The transverse-field Ising model on an 11-site fragment of the triangular lattice, at Γ = 4

With Pauli matrices on 11 sites, H = C − Γ Σ Xᵢ and C = Σ J ZᵢZⱼ over 18 bonds:
J = 1 on the path 4–5–…–8, 1–2, 1–4, 2–3, 2–4, 2–5, 3–5, 4–6, 6–8, 7–9, 7–10, 8–10, 8–11, 9–10, 10–11
Bound the lowest energy E₀.

Bounds are rounded outwards (lower ones down, upper ones up), and the values g(b) are rounded down before they are summed. Errors come from the printed bounds.

C is least, −6, in 338 configurations, such as {2,6,10} down, which frustrates 1–4, 3–5, 4–5, 7–8, 7–9, 8–11. So −6 − 11×4 = −50 ≤ E₀ ≤ −44, the energy with every X = 1. Give each site half of its bonds' energy, of size at most ½Σ|J|. Xᵢ anticommutes with that, so E₀ ≥ −4×√(4² + 1²) − 7×√(4² + 2²) ≥ −47.798. That ignores frustration. Sharing out only 0.8C, and bounding the rest by C's minimum, E₀ ≥ −0.2×6 − 4×√(4² + 0.8²) − 7×√(4² + 1.6²) ≥ −47.674.

No off-diagonal element is positive, so E₀ ≥ min Hψ/ψ over configurations, for any ψ > 0 (Barta). Take ψ = r^(C/2) with r = 0.895. If flipping site i raises C by 2bᵢ, then Hψ/ψ = Σ g(bᵢ) with g(b) = −b/2 − 4×0.895ᵇ, which is at least −4.567 at b = 4, −4.205 at 2, −4 at 0, −3.994 at −2, −4.235 at −4. The worst configuration at each value of C:
C | configurations | down spins of the worst | Hψ/ψ
−6 | 338 | {2,6,10} | 3g(4) + 8g(0) ≥ −45.701
−2 | 780 | {3,4,7} | 2g(4) + g(2) + 5g(0) + 3g(−2) ≥ −45.321
2 | 606 | {2,6} | 2g(4) + 4g(0) + 4g(−2) + g(−4) ≥ −45.345
6 | 232 | {3,4} | g(4) + g(2) + 3g(0) + 3g(−2) + 3g(−4) ≥ −45.459
10 | 78 | {2} | g(4) + 2g(0) + 4g(−2) + 4g(−4) ≥ −45.483
14 | 12 | {1} | g(2) + 5g(−2) + 5g(−4) ≥ −45.35
18 | 2 | {} | 4g(−2) + 7g(−4) ≥ −45.621
So Barta's bound is E₀ ≥ −45.701.

The eigenvector certifies −44.97365 ≤ E₀ ≤ −44.97364. It has mean X ≈ 0.98, and weight ≈ 0.30 on the 338 minima of C. Optimized Barta and Rayleigh bounds, with sizes counted after symmetry, and errors from that upper end relative to the 0.97364 that it gains below −44:
  log ψ ∝ C (1 parameter): −45.689 (73%) and −44.9686 (0.52%)
  a weight per bond (5 parameters): −45.582 (62%) and −44.9692 (0.46%)
  + ZᵢZⱼ at distance 2 (10 parameters): −45.039 (6.7%) and −44.97358 (<0.01%)
  + all ZᵢZⱼ (15 parameters): −45.021 (4.9%) and −44.97361 (<0.01%)
  + any function of each bᵢ (21 parameters, 0.1 s): −44.9791 (0.56%) and −44.97364 (<0.01%)
Minimizing ⟨H⟩ subject only to ⟨O†O⟩ ≥ 0 needs no enumeration. It gives −44.988 (1.5%; 49 moments) with O spanned by 1 and single Paulis, −44.988 (1.5%; 104 moments) with bond ZZ too and −44.97368 (<0.01%; 592 moments, 0.5 s) with all bond strings.

The two simple lower bounds at other fields, each retuned, with wC shared out among the sites and the rest bounded by C's minimum:
Γ | w | anticommutation ≥ | r | Barta ≥ | E₀ ≤
0.25 | 0.05 | −8.61 | 0.53 | −8.06 | −7.59
1 | 0.2 | −16.42 | 0.726 | −14.84 | −13.81
3 | 0.6 | −37.26 | 0.8672 | −35.10 | −34.24
10 | 1 | −111.59 | 0.9533 | −110.78 | −110.42